Density-matrix bounds for HPB⁻ as the orbital space grows

The model geometry is Cs, with these bond lengths in Å: B–P 1.79; P–H 1.49. Angle: H–P–B 57°. H(M) is the Coulomb Hamiltonian of 10 electrons in the 5 highest filled orbitals of restricted Hartree–Fock/def2-SVP and the first M − 5 of their MP2 natural virtual orbitals, with 6 inner orbitals (5 a′, 1 a″) kept full. This finite model is defined by its integrals in double precision, and its lower bounds say nothing about the continuum.

Orbitals (Cs labels; main atomic weights; outer means beyond the valence shells):
1 (a′): σ(B–P, P–H); P 3s 47%, H 1s 18%, B 2s 15%
2 (a′): nonbonding; P 3p 41%, P 3s 31%
3 (a′): σ(B–P, P–H); P 3p 47%, B 2s 24%
4 (a″): π(B–P); P 3p 77%, B 2p 22%
5 (a′): on B; B 2p 51%, B 2s 28%
6 (a″): π*(B–P); B 2p 71%, P 3p 23%
7 (a′): in-plane π*(B–P); P 3p 49%, B 2p 33%
8 (a′): σ*(B–P); B 2p 43%, P 3p 19%, non-valence 18%
9 (a′): σ*(P–H); H 1s 32%, B 2p 29%, P 3p 18%, non-valence 13%
10 (a′): outer B s

E(M) is its lowest singlet eigenvalue, in millihartree (mEh) from the Hartree–Fock determinant Φ, at −365.7705 hartree. How tight are the lower bounds at M = 6, 7, 8, 9 and 10, and does a bound for one space hold in the next?

Energy bounds are rounded outwards (lower ones down, upper ones up), and the tabulated MP2, CCSD and CCSD(T) energies towards E. The gaps and percentages that follow come from the printed numbers, and are rounded up where marked ≤.

⟨H⟩ is linear in the one- and two-electron density matrices (the moments), so its minimum under conditions that every state obeys is a lower bound, here certified in interval arithmetic. The minimizing moments are called the optimum. With annihilators a, occupations n = a†a and their total N, ⟨B†B⟩ ≥ 0 for any linear combination B of monomials aa (D), a†a† (Q) or a†a (G). For aaa (T1) or a†aa (T2), the three-electron terms cancel in ⟨B†B + BB†⟩ ≥ 0. The moments are spin-invariant, and obey the sum rules ⟨X(N − 10)⟩ = ⟨XS_z⟩ = 0 for X = 1 or a†a.

The MP2 occupations of orbitals 6 to 10 are 0.043, 0.037, 0.028, 0.021, 0.014. Full CI gives the trial states Ψ, which are numerically exact.
M | determinants | totally symmetric singlet functions | distinct moments | E ≤
6 | C(6,5)² = 36 | 13 | 204 | −14.5927
7 | C(7,5)² = 441 | 106 | 365 | −36.2150
8 | C(8,5)² = 3,136 | 616 | 616 | −59.926
9 | C(9,5)² = 15,876 | 2,744 | 990 | −80.220
10 | C(10,5)² = 63,504 | 9,996 | 1,526 | −93.14

Lower bounds, each with its gap over the correlation energy −E(M) and its seconds (– was not run):
M | DQ | DQG | DQG+T1 | DQG+T1+T2
6 | −14.5928 (≤ 0.00069%, 0.02) | −14.5928 (≤ 0.00069%, 0.04) | −14.5928 (≤ 0.00069%, 0.08) | −14.5928 (≤ 0.00069%, 0.3)
7 | −100.7 (178%, 0.05) | −38.40 (6.0%, 0.1) | −38.054 (5.1%, 0.2) | −36.3154 (0.28%, 1.4)
8 | −317 (429%, 0.2) | −68.21 (14%, 0.3) | −65.17 (8.8%, 0.6) | −60.234 (0.51%, 4.3)
9 | −747 (831%, 0.4) | −106.6 (33%, 0.6) | −91.27 (14%, 1.3) | −81.013 (0.99%, 13)
10 | −1235 (1226%, 1.2) | −125.6 (35%, 1.4) | −107.40 (15%, 3.5) | –
At M = 6 there are only two holes, for which Q is exact.

At M = 7 (moments are uncertified), the DQG optimum violates T2, for example on orbitals 2 [nonbonding], 3 [σ(B–P, P–H)] and 6 [π*(B–P)]. Take B₁ = a†₆↑a₃↑a₂↑ and B₂ = a†₂↓a₆↓a₂↑ (braces are anticommutators).
rounded mean of | Ψ | DQG
{B₁†, B₁} = n₂↑n₃↑(1−n₆↑) + (1−n₂↑)(1−n₃↑)n₆↑ = n₆↑ + n₂↑n₃↑ − n₂↑n₆↑ − n₃↑n₆↑ | 0.9608 | 0.9589
{B₂†, B₂} = n₂↑(1−n₂↓)n₆↓ + (1−n₂↑)n₂↓(1−n₆↓) | 0.0011 | 0.0007
{B₁†, B₂} = −[n₂↑ + (1−n₂↑)]a†₂↓a†₃↑a₆↓a₆↑ = −a†₂↓a†₃↑a₆↓a₆↑ | −0.0238 | −0.0342
In the last column the cross term's size exceeds the Cauchy–Schwarz limit √(0.9589×0.0007) = 0.0259. For B = B₁ + 21B₂, ⟨B†B + BB†⟩ = 0.9589 + 441×0.0007 − 42×0.0342 = −0.1688, against 0.4463 in Ψ. Alone, this 2×2 block gains next to nothing.

At M = 8, the DQG optimum violates T1, for example on orbitals 2 [nonbonding], 3 [σ(B–P, P–H)], 4 [π(B–P)], 5 [on B], 6 [π*(B–P)], 7 [in-plane π*(B–P)] and 8 [σ*(B–P)]. Take B₁ = a₅↑a₄↑a₂↑, B₂ = a₈↑a₆↑a₃↑, B₃ = a₇↑a₆↑a₅↑ and B₄ = a₈↑a₆↑a₅↑, with {B₁†, B₂} = 0.
rounded mean of | Ψ | DQG
{B₁†, B₁} = n₂↑n₄↑n₅↑ + (1−n₂↑)(1−n₄↑)(1−n₅↑) = 1 − n₂↑ − n₄↑ − n₅↑ + n₂↑n₄↑ + n₂↑n₅↑ + n₄↑n₅↑ | 0.96058 | 0.95627
{B₂†, B₂} = n₃↑n₆↑n₈↑ + (1−n₃↑)(1−n₆↑)(1−n₈↑) | 0.01050 | 0.01272
{B₃†, B₃} = n₅↑n₆↑n₇↑ + (1−n₅↑)(1−n₆↑)(1−n₇↑) | 0.00532 | 0.00659
{B₄†, B₄} = n₅↑n₆↑n₈↑ + (1−n₅↑)(1−n₆↑)(1−n₈↑) | 0.00268 | 0.00360
{B₁†, B₃} = [n₅↑ + (1−n₅↑)]a†₂↑a†₄↑a₇↑a₆↑ = a†₂↑a†₄↑a₇↑a₆↑ | 0.01287 | 0.01572
{B₁†, B₄} = [n₅↑ + (1−n₅↑)]a†₂↑a†₄↑a₈↑a₆↑ = a†₂↑a†₄↑a₈↑a₆↑ | 0.02720 | 0.03181
{B₂†, B₃} = [n₆↑ + (1−n₆↑)]a†₃↑a†₈↑a₇↑a₅↑ = a†₃↑a†₈↑a₇↑a₅↑ | 0.00603 | 0.00786
{B₂†, B₄} = [n₆↑n₈↑ − (1−n₆↑)(1−n₈↑)]a†₃↑a₅↑ = −(1 − n₆↑ − n₈↑)a†₃↑a₅↑ | 0.00211 | 0.00385
{B₃†, B₄} = [n₅↑n₆↑ − (1−n₅↑)(1−n₆↑)]a†₇↑a₈↑ = −(1 − n₅↑ − n₆↑)a†₇↑a₈↑ | 0.00116 | 0.00050
For B = B₁ + 12B₂ − 13B₃ − 14B₄, the last column gives ⟨B†B + BB†⟩ = 0.95627 + 144×0.01272 + 169×0.00659 + 196×0.00360 − 26×0.01572 − 28×0.03181 − 312×0.00786 − 336×0.00385 + 364×0.00050 = −0.25606, against 0.63264 in Ψ. Alone, this 4×4 block gains next to nothing.

At M = 8, the DQG optimum violates T2, for example on orbitals 2 [nonbonding], 3 [σ(B–P, P–H)], 4 [π(B–P)], 5 [on B] and 6 [π*(B–P)]. Take B₁ = a†₆↓a₅↑a₄↑, B₂ = a†₆↓a₄↑a₂↑ and B₃ = a†₃↓a₆↑a₄↑.
rounded mean of | Ψ | DQG
{B₁†, B₁} = n₄↑n₅↑(1−n₆↓) + (1−n₄↑)(1−n₅↑)n₆↓ = n₆↓ + n₄↑n₅↑ − n₄↑n₆↓ − n₅↑n₆↓ | 0.9586 | 0.9557
{B₂†, B₂} = n₂↑n₄↑(1−n₆↓) + (1−n₂↑)(1−n₄↑)n₆↓ | 0.9551 | 0.9525
{B₃†, B₃} = (1−n₃↓)n₄↑n₆↑ + n₃↓(1−n₄↑)(1−n₆↑) | 0.0024 | 0.0015
{B₁†, B₂} = −[n₄↑(1−n₆↓) − (1−n₄↑)n₆↓]a†₅↑a₂↑ = −(n₄↑ − n₆↓)a†₅↑a₂↑ | 0.0012 | 0.0038
{B₁†, B₃} = [n₄↑ + (1−n₄↑)]a†₃↓a†₅↑a₆↓a₆↑ = a†₃↓a†₅↑a₆↓a₆↑ | −0.0189 | −0.0270
{B₂†, B₃} = [n₄↑ + (1−n₄↑)]a†₂↑a†₃↓a₆↓a₆↑ = a†₂↑a†₃↓a₆↓a₆↑ | −0.0238 | −0.0418
For B = B₁ + B₂ + 21B₃, the last column gives ⟨B†B + BB†⟩ = 0.9557 + 0.9525 + 441×0.0015 + 2×0.0038 − 42×0.0270 − 42×0.0418 = −0.3123, against 1.1811 in Ψ. Alone, this 3×3 block gains next to nothing.

At M = 9, the DQG optimum violates T1, for example on orbitals 2 [nonbonding], 3 [σ(B–P, P–H)], 4 [π(B–P)] and 9 [σ*(P–H)]. Take B₁ = a₉↑a₄↑a₂↑ and B₂ = a₉↑a₄↑a₃↑.
rounded mean of | Ψ | DQG
{B₁†, B₁} = n₂↑n₄↑n₉↑ + (1−n₂↑)(1−n₄↑)(1−n₉↑) = 1 − n₂↑ − n₄↑ − n₉↑ + n₂↑n₄↑ + n₂↑n₉↑ + n₄↑n₉↑ | 0.0080 | 0.0064
{B₂†, B₂} = n₃↑n₄↑n₉↑ + (1−n₃↑)(1−n₄↑)(1−n₉↑) | 0.0071 | 0.0004
{B₁†, B₂} = [n₄↑n₉↑ − (1−n₄↑)(1−n₉↑)]a†₂↑a₃↑ = −(1 − n₄↑ − n₉↑)a†₂↑a₃↑ | 0.0019 | 0.0055
In the last column the cross term's size exceeds the Cauchy–Schwarz limit √(0.0064×0.0004) = 0.0016. For B = B₁ − B₂, ⟨B†B + BB†⟩ = 0.0064 + 0.0004 − 2×0.0055 = −0.0042, against 0.0113 in Ψ. Alone, this 2×2 block gains next to nothing.

The best bounds enclose the fall in E at each step. The last two columns name the first trial state that lies below the smaller space's lower bound.
step | at least | at most | undercuts DQG | undercuts DQ
6 → 7 | −14.5928 − (−36.2150) = 21.6222 | −14.5927 − (−36.3154) = 21.7227 | M = 7 | M = 7
7 → 8 | −36.3154 − (−59.926) = 23.6106 | −36.2150 − (−60.234) = 24.019 | M = 8 | none here
8 → 9 | −60.234 − (−80.220) = 19.986 | −59.926 − (−81.013) = 21.087 | M = 9 | none here
9 → 10 | −81.013 − (−93.14) = 12.127 | −80.220 − (−107.40) = 27.18 | none here | none here
So a bound does not carry over: the best one for M = 6, 7, 8 or 9 is provably false in the next space.

Floating-point approximations, and the side of E(M) on which the bounds put them:
M | MP2 | CCSD | CCSD(T)
6 | −9.4 above | −14.5927 undecided | −14.5927 undecided
7 | −26.3 above | −35.49 above | −35.99 above
8 | −49.2 above | −58.48 above | −59.55 above
9 | −64.4 above | −78.0 above | −79.65 above
10 | −77.0 above | −90.5 above | −92.52 above
With all 26 virtual orbitals, MP2 gives −198.6.